Glauber dynamics of the Ising model with mixed couplings on the square lattice with diagonals

Every site of the square lattice with diagonals (each site has 4 axial bonds and 4 diagonal bonds) has a spin + or −. A configuration's weight has a factor 3/4 per axial bond with equal spins and 5/4 per diagonal bond with equal spins. At rate 1 each site is redrawn given the rest. Bound the generator's least nonzero decay rate Δ, for all large periodic systems whose sides are multiples of 6 cells.

All bounds and ranges are rounded outwards (lower limits down, upper ones up). The percentage width comes from the printed bounds.

Dobrushin's bound. A one-site difference between two coupled copies heals at rate 1. It spreads to a neighbour no faster than its influence, the total variation by which it changes that neighbour's law. So Δ ≥ 1 − Σ influence. Throughout, outside neighbours are treated as independent, even if shared or adjacent, which only adds cases. A site's law, as one neighbour (the partner) changes, with one row for each value of its odds:
other neighbours | odds +:− without the partner | P(+) if the partner is +, − | influence (decimals rounded up)
axial bond (largest only):
axial +++, diagonal ++++ | 16875:16384 | 50625/116161, 5625/9721 | 0.1429
axial +++, diagonal +++− | 675:1024 | 2025/6121, 225/481 | 0.1370
axial ++−, diagonal +++− | 75:64 | 225/481, 25/41 | 0.1420
axial ++−, diagonal ++−− | 3:4 | 9/25, 1/2 | 7/50
axial +−−, diagonal ++−− | 4:3 | 1/2, 16/25 | 7/50
axial +−−, diagonal +−−− | 64:75 | 16/41, 256/481 | 0.1420
axial −−−, diagonal +−−− | 1024:675 | 256/481, 4096/6121 | 0.1370
axial −−−, diagonal −−−− | 16384:16875 | 4096/9721, 65536/116161 | 0.1429
diagonal bond (largest only):
axial ++++, diagonal +++ | 10125:16384 | 50625/116161, 2025/6121 | 0.1050
axial +++−, diagonal +++ | 1125:1024 | 5625/9721, 225/481 | 0.1109
axial +++−, diagonal ++− | 45:64 | 225/481, 9/25 | 0.1078
axial ++−−, diagonal ++− | 5:4 | 25/41, 1/2 | 9/82
axial ++−−, diagonal +−− | 4:5 | 1/2, 16/41 | 9/82
axial +−−−, diagonal +−− | 64:45 | 16/25, 256/481 | 0.1078
axial +−−−, diagonal −−− | 1024:1125 | 256/481, 4096/9721 | 0.1109
axial −−−−, diagonal −−− | 16384:10125 | 4096/6121, 65536/116161 | 0.1050
With the largest influences rounded up, 1 − (4·0.1429 + 4·0.1109) is about −0.015, so it fails.

Pairs. Minus the generator is a sum H of projectors hₓ = 1 − (conditional average over site x), which commute unless adjacent, so H² ≥ H + Σ{h,h′} over bonds. Also {h,h′} ≥ −c(h + h′), with c the two sites' maximal correlation given the rest. The largest distinct values:
bond | their odds without each other | joint weights | c²
axial | 16875:16384, 16875:16384 | [[284765625,368640000], [368640000,268435456]] | 0.0204
diagonal | 1125:1024, 1125:1024 | [[1265625,921600], [921600,1048576]] | 0.01229
So the largest c on each bond equals the largest influence, and this gains nothing on Dobrushin.

Clusters. A semidefinite program shares the products in H² among the bonds and the connected sets of k sites, so that each set's Σb{h,h′} + Σah is ≥ 0 for every boundary. Then Δ ≥ 1 − Σa, summed over the sets that contain a site.
k | shapes | boundary cases | Δ ≥ (each a constant) | Δ ≥ (each a depends on the neighbours) | unknowns in the latter | seconds
2 | 2 | 420 | fails (≈ −0.015) | 0.0422 | 80 | 0.1
3 | 4 | 15160 | 0.00287 | 0.0705 | 512 | 41
Without the positive products of non-neighbours, k = 3 gives 0.0675.

Upper bound. Δ ≤ ⟨H²⟩/⟨H⟩ for any test function. Take Σεₓuₓ, with u = 1, −1 on +, − and ε changing sign across axial bonds only. With dₓ = hₓuₓ, the ratio is 1 + 2Σ_bonds Re(ε*ε′)⟨dd′⟩/Σ_sites |ε|²⟨d²⟩. Each average lies between its extremes over all boundary conditions of a surrounding patch:
patch | ⟨d²⟩ | ⟨dd′⟩ axial | ⟨dd′⟩ diagonal | Δ ≤
14 sites (0.06 s) | 0.675 to 0.853 | 0.073 to 0.109 | −0.0829 to −0.0554 | 0.398
20 sites (1 s) | 0.719 to 0.832 | 0.08 to 0.105 | −0.0805 to −0.0602 | 0.326
Per cell, the last is 1 + (−4·0.08 − 4·0.0602)/(0.832). So 0.0705 ≤ Δ ≤ 0.326, a width of 78% of the upper bound.